Two protons and two neutrons in the 0d5/2 shell with a schematic force: bounds on the lowest T = 0 level

Two protons and two neutrons occupy one j = 5/2 orbit, a finite basis of 12 states. In MeV,
H = −2 n₀ − n₂ + 2 n₃ − n₄ − n₅,
where n_J counts the pairs of angular momentum J = 0, …, 5 (isospin 1 for even J, 0 for odd). Bound E, the lowest of the 13 levels with isospin T = 0 and any total spin I.

Bounds are rounded outwards (lower ones down, upper ones up), and the certificate's collected terms down. Gaps and percentages come from the printed numbers.

⟨H⟩ depends only on the mean n_J ≥ 0, so minimizing it under any conditions that every state obeys bounds E from below. There are 4·3/2 = 6 pairs, so E ≥ 6·(−2) = −12. Written as a sum over pairs, T² fixes Y = n₀ + n₂ + n₄ at T(T + 1)/2 + 3·4·2/8 = 3. These sum rules give −9.00, at n₀ = 3 and n₅ = 3.

The square of the rank-k multipole operator (k = 1, …, 5) can't be negative. Recoupled into pairs, it is G_k = 4 + 2 Σ R_k(J) n_J ≥ 0, with R_k(J) = −6(−1)^J{5/2 5/2 J; 5/2 5/2 k} (a 6j symbol). The isovector one (k ≥ 1) is G′_k = 12 + 2 (Σ_(J even) − 3 Σ_(J odd)) R_k(J) n_J ≥ 0. The SO(5) quasi-spin Casimir gives n₀ = [(4 − v)(14 − v)/4 + t(t + 1)]/6 at seniority v and reduced isospin t. State counting allows (v, t) = (0, 0), (2, 1) and (4, 0), with n₀ = 7/3, 4/3 and 0, so n₀ ≤ 7/3.

Of these 11 inequalities the minimum violates four. Each step imposes the violated one that raises the bound most. Bounds come from the unrounded minima.
1. G₅ = 4 − (462 n₀ − 330 n₁ + 165 n₂ − 55 n₃ + 11 n₄ − n₅)/231 is −1.99 there. Imposing G₅ ≥ 0 gives E ≥ −7.99, at n₀ ≈ 1.98, n₄ ≈ 1.02 and n₅ = 3. In its place, G′₁ (which was −6.9) would give −8.29, n₀ ≤ 7/3 would give −8.34 and G₃ (which was −1.3) would give −8.55.
2. G′₁ = 12 − (70 n₀ − 186 n₁ + 46 n₂ − 66 n₃ − 10 n₄ + 150 n₅)/35 is −4.53 there. Imposing G′₁ ≥ 0 gives E ≥ −7.83, at n₀ ≈ 2.40, n₁ ≈ 0.571, n₄ ≈ 0.601 and n₅ ≈ 2.43. In its place, G₃ (which was −0.17) would give −7.96.
3. G₃ = 4 − (210 n₀ + 66 n₁ − 87 n₂ − 79 n₃ + 95 n₄ − 25 n₅)/105 is −1.12 there. Imposing G₃ ≥ 0 gives E ≥ −7.62, at n₀ ≈ 2.24, n₁ ≈ 0.631, n₂ ≈ 0.580, n₄ ≈ 0.175 and n₅ ≈ 2.37. In its place, n₀ ≤ 7/3 would give −7.78.
Now all 11 hold. For a certificate, subtract the conditions with rounded multipliers, collect terms, and give all 6 pairs the lowest coefficient:
H ≥ H − 0.318 G₅ − 0.0742 G′₁ − 0.191 G₃ + 0.104 (Y − 3)
≥ −3.239 − 0.730 n₀ − 0.729 n₁ − 0.730 n₂ + 1.640 n₃ − 0.730 n₄ − 0.729 n₅
≥ −3.239 − 6·0.730 ≥ −7.62.
Leaving out one group at a time, the linear program falls to −7.96 without the G′_k and to −7.78 without the odd-rank G_k, and can spare seniority or the even-rank G_k.

Trial states in this sector bound E from above. The one of seniority 0, with n_J ≈ 2.33, 0.43, 0.24, 1.00, 0.43, 1.57, gives E ≤ −4.90. The best T = 0 vector in 29 determinants (20 ms), with n_J ≈ 1.86, 0.92, 1.13, 0.07, 0.01, 2.01, gives E ≤ −6.715. The best vector's excess of 0.905 MeV over −7.62 comes from the certificate's terms (multiplier times value in the unrounded state), led by 0.318·0.819 for G₅ (29%), 0.0742·3.22 for G′₁ (26%), 0.191·1.17 for G₃ (25%) and 2.37·0.0739 for n₃ (19%). The other 1% is rounding and smaller terms.

For O of the form a†a†a† (T1) or a†a†a (T2), the three-body terms of O†O + OO† ≥ 0 cancel, which leaves 25 matrix conditions on the n_J, of size ≤ 6. Step 3 violates nine, above all T2 at rank 7/2 and isospin 1/2. That one implies −91 n₀ + 288 n₁ − 2 n₂ + 172 n₃ + 49 n₄ − 35 n₅ ≥ 0, where step 3 has −98, and this cut alone gives −7.27. With all 25, a minimum (uncertified) has n_J ≈ 1.78, 0.98, 1.22, 0.00, 0.002, 2.02.
conditions | E ≥ | gap | time
sum rules | −9.00 | 58% | <1 ms
linear program | −7.62 | 23% | 1 ms
+ T1 | −7.62 | 23% | 20 ms
+ T2 | −6.798 | 2.1% | 50 ms
Gaps to the upper bound are shares of the 3.944 MeV of binding below −2.771, the mean energy of all T = 0 states. So −6.798 ≤ E ≤ −6.715 MeV, with the lower bound from the T2 row, whose own certificate isn't printed.

For 4 nucleons, each isospin has its own value of Y, and so its own two lower bounds and upper bound:
T | levels | linear program | + T1, T2 | E ≤
0 | 13 | −7.62 | −6.80 | −6.71
1 | 13 | −7.00 | −6.78 | −6.08
2 | 3 | −7.34 | −7.34 | −7.33
This proves that T = 2 lies lowest, by at least 0.53 MeV.